Three protons and four neutrons in the 0f7/2 shell with J = 0 and J = 1 pairing: bounds on the lowest T = 1/2 level

Three protons and four neutrons occupy one j = 7/2 orbit, a finite basis of 16 states, as in the simplest model of ⁴⁷V on a ⁴⁰Ca core. In MeV,
H = −n₀ − n₁,
where n_J counts the pairs of angular momentum J = 0, …, 7 (isospin 1 for even J, 0 for odd). Bound E, the lowest of the 180 levels with isospin T = 1/2 and any total spin I.

After allowing for any numerical error, bounds are rounded outwards (lower ones down, upper ones up). Gaps and percentages come from the printed numbers.

⟨H⟩ depends only on the mean n_J ≥ 0, so minimizing it under any conditions that every state obeys bounds E from below. There are 7·6/2 = 21 pairs, so E ≥ 21·(−1) = −21. Written as a sum over pairs, T² fixes Y = n₀ + n₂ + n₄ + n₆ at T(T + 1)/2 + 3·7·5/8 = 27/2. These sum rules still give −21.00, at n₀ = 27/2 and n₁ = 15/2.

The square of the rank-k multipole operator (k = 1, …, 7) can't be negative. Recoupled into pairs, it is G_k = 7 + 2 Σ R_k(J) n_J ≥ 0, with R_k(J) = −8(−1)^J{7/2 7/2 J; 7/2 7/2 k} (a 6j symbol). The isovector one (k ≥ 1) is G′_k = 21 + 2 (Σ_(J even) − 3 Σ_(J odd)) R_k(J) n_J ≥ 0. The SO(5) quasi-spin Casimir gives n₀ = [(7 − v)(15 − v)/4 + t(t + 1) − 3/4]/8 at seniority v and reduced isospin t. State counting allows (v, t) = (1, 1/2), (3, 3/2), (3, 1/2), (5, 3/2), (5, 1/2) and (7, 1/2), with n₀ = 21/8, 15/8, 3/2, 1, 5/8 and 0, so n₀ ≤ 21/8.

Of these 15 inequalities the minimum violates seven. Each step imposes the violated one that raises the bound most. Only the closest runners-up are named, and bounds come from the unrounded minima.
1. Imposing n₀ ≤ 21/8 gives E ≥ −10.13, at n₀ = 21/8, n₁ = 15/2 and n₂ = 87/8. In its place, G₁ (which was −34) would give −10.38, G′₇ (which was −41) would give −10.49 and G₃ (which was −29) would give −10.82.
2. G′₇ = 21 − (12870 n₀ + 30030 n₁ + 6006 n₂ + 8190 n₃ + 910 n₄ + 630 n₅ + 30 n₆ + 6 n₇)/6435 is −29.4 there. Imposing G′₇ ≥ 0 gives E ≥ −5.99, at n₀ = 21/8, n₁ ≈ 3.36, n₆ = 87/8 and n₇ ≈ 4.14. In its place, G₁ (which was −30) would give −8.66, G′₂ (which was −0.029) would give −10.13 and G₃ (which was −8.6) would give no gain.
3. G₃ = 7 − (462 n₀ + 286 n₁ + 22 n₂ − 186 n₃ − 202 n₄ + 6 n₅ + 238 n₆ − 98 n₇)/231 is −11.9 there. Imposing G₃ ≥ 0 gives E ≥ −5.82, at n₀ = 21/8, n₁ ≈ 3.19, n₄ ≈ 6.07, n₆ ≈ 4.80 and n₇ ≈ 4.31. In its place, G₅ (which was −1.1) would give −5.96.
4. G₅ = 7 − (6006 n₀ + 286 n₁ − 3146 n₂ + 78 n₃ + 2678 n₄ − 2178 n₅ + 742 n₆ − 98 n₇)/3003 is −5.01 there. Imposing G₅ ≥ 0 gives E ≥ −5.44, at n₀ = 21/8, n₁ ≈ 2.81, n₂ ≈ 1.38, n₄ ≈ 6.18, n₅ ≈ 4.69 and n₆ ≈ 3.32. In its place, G′₂ (which was −8.6) would give −5.78.
5. G₁ = 7 − (126 n₀ + 118 n₁ + 102 n₂ + 78 n₃ + 46 n₄ + 6 n₅ − 42 n₆ − 98 n₇)/63 is −8.49 there. Imposing G₁ ≥ 0 gives E ≥ −5.13, at n₀ ≈ 2.19, n₁ ≈ 2.93, n₂ ≈ 2.44, n₄ ≈ 4.43, n₆ ≈ 4.44 and n₇ ≈ 4.57.
6. G′₂ = 21 + (210 n₀ − 510 n₁ + 98 n₂ − 30 n₃ − 70 n₄ + 330 n₅ − 70 n₆ − 294 n₇)/105 is −5.3 there. Imposing G′₂ ≥ 0 gives E ≥ −5.00, at n₀ = 21/8, n₁ ≈ 2.366, n₂ = 167/64, n₄ ≈ 4.184, n₅ ≈ 0.4529, n₆ ≈ 4.082 and n₇ ≈ 4.681.
Now all 15 hold, and G′₇ is no longer tight. The linear program's multipliers give a certificate, in which no term after the first is negative in this sector. Using Σ n_J = 21,
H = −1597/320 + (11/35) n₃ + (4/15) (21/8 − n₀) + (11/64) G₃ + (143/1120) G₅ + (393/2240) G₁ + (3/64) G′₂ + (41/120) (Y − 27/2) ≥ −1597/320.
Leaving out one group at a time, the linear program falls to −5.96 without the odd-rank G_k, to −5.16 without the G′_k and to −5.04 without seniority, and can spare the even-rank G_k.

Trial states in this sector bound E from above. The one of seniority 1, with n_J ≈ 2.63, 0.63, 2.01, 1.46, 3.63, 2.29, 5.24, 3.13, gives E ≤ −3.24. The best T = 1/2 vector in 313 determinants (30 ms), with n_J ≈ 2.35, 1.10, 2.36, 0.88, 3.92, 1.99, 4.87, 3.52, gives E ≤ −3.45. The best vector's excess of 1.55 MeV over −5.00 comes from the certificate's terms (multiplier times value in the unrounded state), led by (3/64)·12.8 for G′₂ (39%), (11/35)·0.883 for n₃ (18%), (11/64)·1.27 for G₃ (14%), (143/1120)·1.50 for G₅ (12%) and (393/2240)·1.00 for G₁ (11%).

For O of the form a†a†a† (T1) or a†a†a (T2), the three-body terms of O†O + OO† ≥ 0 cancel, which leaves 37 matrix conditions on the n_J, of size ≤ 8. Step 6 violates 20, above all T2 at rank 3/2 and isospin 1/2. That one implies −50 n₀ − 97 n₁ + 100 n₂ + 62 n₃ − 11 n₄ + 134 n₅ − 20 n₆ − 23 n₇ ≥ 0, where step 6 has −274, and this cut alone gives −4.40. With all 37, a minimum (uncertified) has n_J ≈ 2.63, 1.44, 2.60, 0.53, 3.92, 1.68, 4.36, 3.84.
conditions | E ≥ | gap | time
sum rules | −21.00 | 750% | <1 ms
linear program | −5.00 | 66% | 2 ms
+ T1 | −4.69 | 53% | 30 ms
+ T2 | −4.07 | 26% | 50 ms
Gaps to the upper bound are shares of the 2.34 MeV of binding below −1.11, the mean energy of all T = 1/2 states. So −4.07 ≤ E ≤ −3.45 MeV, with the lower bound from the T2 row, whose own certificate isn't printed.

With three protons, other numbers of neutrons and the least isospin that each allows, the two lower bounds and the upper one are:
neutrons | levels | linear program | + T1, T2 | E ≤
2 | 82 | −3.61 | −3.10 | −2.49
3 | 90 | −4.37 | −3.54 | −3.11
4 | 180 | −5.00 | −4.07 | −3.45
5 | 184 | −5.16 | −4.10 | −3.55
6 | 111 | −5.11 | −4.26 | −3.64
The second difference E(3) + E(5) − 2E(4) is therefore between −0.74 and 1.48 MeV. Its sign is left open.